Glauber dynamics of a lattice gas on the tetragonal lattice

Every site of the tetragonal lattice (each site has 4 in-plane bonds and 2 interlayer bonds) has a particle (●) or none (○). A configuration's weight has a factor 1/3 per in-plane bond with both ends occupied, 1/4 per interlayer bond with both ends occupied and 1/3 per particle. At rate 1 each site is redrawn given the rest. Bound the generator's least nonzero decay rate Δ, for all large periodic systems whose sides are multiples of 6 cells.

All bounds and ranges are rounded outwards (lower limits down, upper ones up). The percentage width comes from the printed bounds.

Dobrushin's bound. A one-site difference between two coupled copies heals at rate 1. It spreads to a neighbour no faster than its influence, the total variation by which it changes that neighbour's law. So Δ ≥ 1 − Σ influence. Throughout, outside neighbours are treated as independent, even if shared or adjacent, which only adds cases. A site's law, as one neighbour (the partner) changes, with one row for each value of its odds:
other neighbours | odds ●:○ without the partner | P(●) if the partner is ●, ○ | influence (decimals rounded up)
in-plane bond (largest only):
in-plane ●●●, interlayer ○○ | 1:81 | 1/244, 1/82 | 81/10004
in-plane ●●○, interlayer ●○ | 1:108 | 1/325, 1/109 | 216/35425
in-plane ●●○, interlayer ○○ | 1:27 | 1/82, 1/28 | 27/1148
in-plane ●○○, interlayer ●○ | 1:36 | 1/109, 1/37 | 72/4033
in-plane ●○○, interlayer ○○ | 1:9 | 1/28, 1/10 | 9/140
in-plane ○○○, interlayer ●● | 1:48 | 1/145, 1/49 | 96/7105
in-plane ○○○, interlayer ●○ | 1:12 | 1/37, 1/13 | 24/481
in-plane ○○○, interlayer ○○ | 1:3 | 1/10, 1/4 | 3/20
interlayer bond (largest only):
in-plane ●●●●, interlayer ○ | 1:243 | 1/973, 1/244 | 0.0031
in-plane ●●●○, interlayer ○ | 1:81 | 1/325, 1/82 | 243/26650
in-plane ●●○○, interlayer ● | 1:108 | 1/433, 1/109 | 324/47197
in-plane ●●○○, interlayer ○ | 1:27 | 1/109, 1/28 | 81/3052
in-plane ●○○○, interlayer ● | 1:36 | 1/145, 1/37 | 108/5365
in-plane ●○○○, interlayer ○ | 1:9 | 1/37, 1/10 | 27/370
in-plane ○○○○, interlayer ● | 1:12 | 1/49, 1/13 | 36/637
in-plane ○○○○, interlayer ○ | 1:3 | 1/13, 1/4 | 9/52
Here 1 − (4·0.15 + 2·9/52) gives Δ ≥ 7/130.

Pairs. Minus the generator is a sum H of projectors hₓ = 1 − (conditional average over site x), which commute unless adjacent, so H² ≥ H + Σ{h,h′} over bonds. Also {h,h′} ≥ −c(h + h′), with c the two sites' maximal correlation given the rest. The largest distinct values:
bond | their odds without each other | joint weights | c²
in-plane | 1:3, 1:3 | [[1,9], [9,27]] | 54²/(10·36·10·36) = 9/400
interlayer | 1:3, 1:3 | [[1,12], [12,36]] | 108²/(13·48·13·48) = 81/2704
So the largest c on each bond equals the largest influence, and this gains nothing on Dobrushin.

The coefficient of h may depend on the other sites, which h leaves alone. An exact check shows {h,h′} + ah + a′h′ ≥ 0 with these a, listed by the site's odds without its partner, for partner ●, ○:
interlayer bond: 1:972 → 0.592, 2.115; 1:243 → 0.217, 0.004; 1:324 → −0.356, 0.039; 1:81 → 0.261, 0.009; 1:108 → 0.228, 0.007; 1:27 → 0.341, 0.024; 1:36 → 0.287, 0.019; 1:9 → 0.402, 0.064; 1:12 → 0.338, 0.051; 1:3 → 0.501, 0.14
in-plane bond: 1:1296 → −0.244, 2.306; 1:324 → −0.401, 0.059; 1:432 → −0.288, 0.04; 1:81 → 0.18, 0.008; 1:108 → 0.123, 0.006; 1:144 → 0.097, 0.005; 1:27 → 0.234, 0.021; 1:36 → 0.184, 0.017; 1:48 → 0.141, 0.013; 1:9 → 0.319, 0.055; 1:12 → 0.258, 0.044; 1:3 → 0.438, 0.112
Over its bonds, a site's a add up, for example, to 2·0.592 − 4·0.244 = 0.208 amid in-plane ●●●●, interlayer ●●; 2·0.024 + 2·0.021 + 2·0.319 = 0.728 amid in-plane ●●○○, interlayer ○○; 0.019 + 0.402 + 3·0.017 + 0.258 = 0.73 amid in-plane ●○○○, interlayer ●○; 2·0.064 + 3·0.055 + 0.438 = 0.731 amid in-plane ●○○○, interlayer ○○; 2·0.338 + 4·0.013 = 0.728 amid in-plane ○○○○, interlayer ●●; 0.051 + 0.501 + 4·0.044 = 0.728 amid in-plane ○○○○, interlayer ●○; 2·0.14 + 4·0.112 = 0.728 amid in-plane ○○○○, interlayer ○○. The largest possible sum is 0.731, so Δ ≥ 0.269.

Clusters. A semidefinite program shares the products in H² among the bonds and the connected sets of k sites, so that each set's Σb{h,h′} + Σah is ≥ 0 for every boundary. Then Δ ≥ 1 − Σa, summed over the sets that contain a site.
k | shapes | boundary cases | Δ ≥ (each a constant) | Δ ≥ (each a depends on the neighbours) | unknowns in the latter | seconds
2 | 2 | 133 | 0.0538 | 0.274 | 44 | 0.1
3 | 3 | 2070 | 0.127 | 0.303 | 213 | 7
Without the positive products of non-neighbours, k = 3 gives 0.281.

Upper bound. Δ ≤ ⟨H²⟩/⟨H⟩ for any test function. Take Σεₓuₓ, with u = 1, 0 on ●, ○ and ε alternating in sign. With dₓ = hₓuₓ, the ratio is 1 + 2Σ_bonds Re(ε*ε′)⟨dd′⟩/Σ_sites |ε|²⟨d²⟩. Each average lies between its extremes over all boundary conditions of a surrounding patch:
patch | ⟨d²⟩ | ⟨dd′⟩ in-plane | ⟨dd′⟩ interlayer | Δ ≤
12 sites (0.07 s) | 0.079 to 0.182 | 0.0064 to 0.0247 | 0.0077 to 0.0279 | 0.775
14 sites (0.08 s) | 0.079 to 0.179 | 0.0064 to 0.0245 | 0.0077 to 0.0276 | 0.771
20 sites (2 s) | 0.079 to 0.16 | 0.0065 to 0.0227 | 0.0077 to 0.0256 | 0.742
Per cell, the last is 1 + (−4·0.0065 − 2·0.0077)/(0.16). So 0.303 ≤ Δ ≤ 0.742, a width of 59% of the upper bound.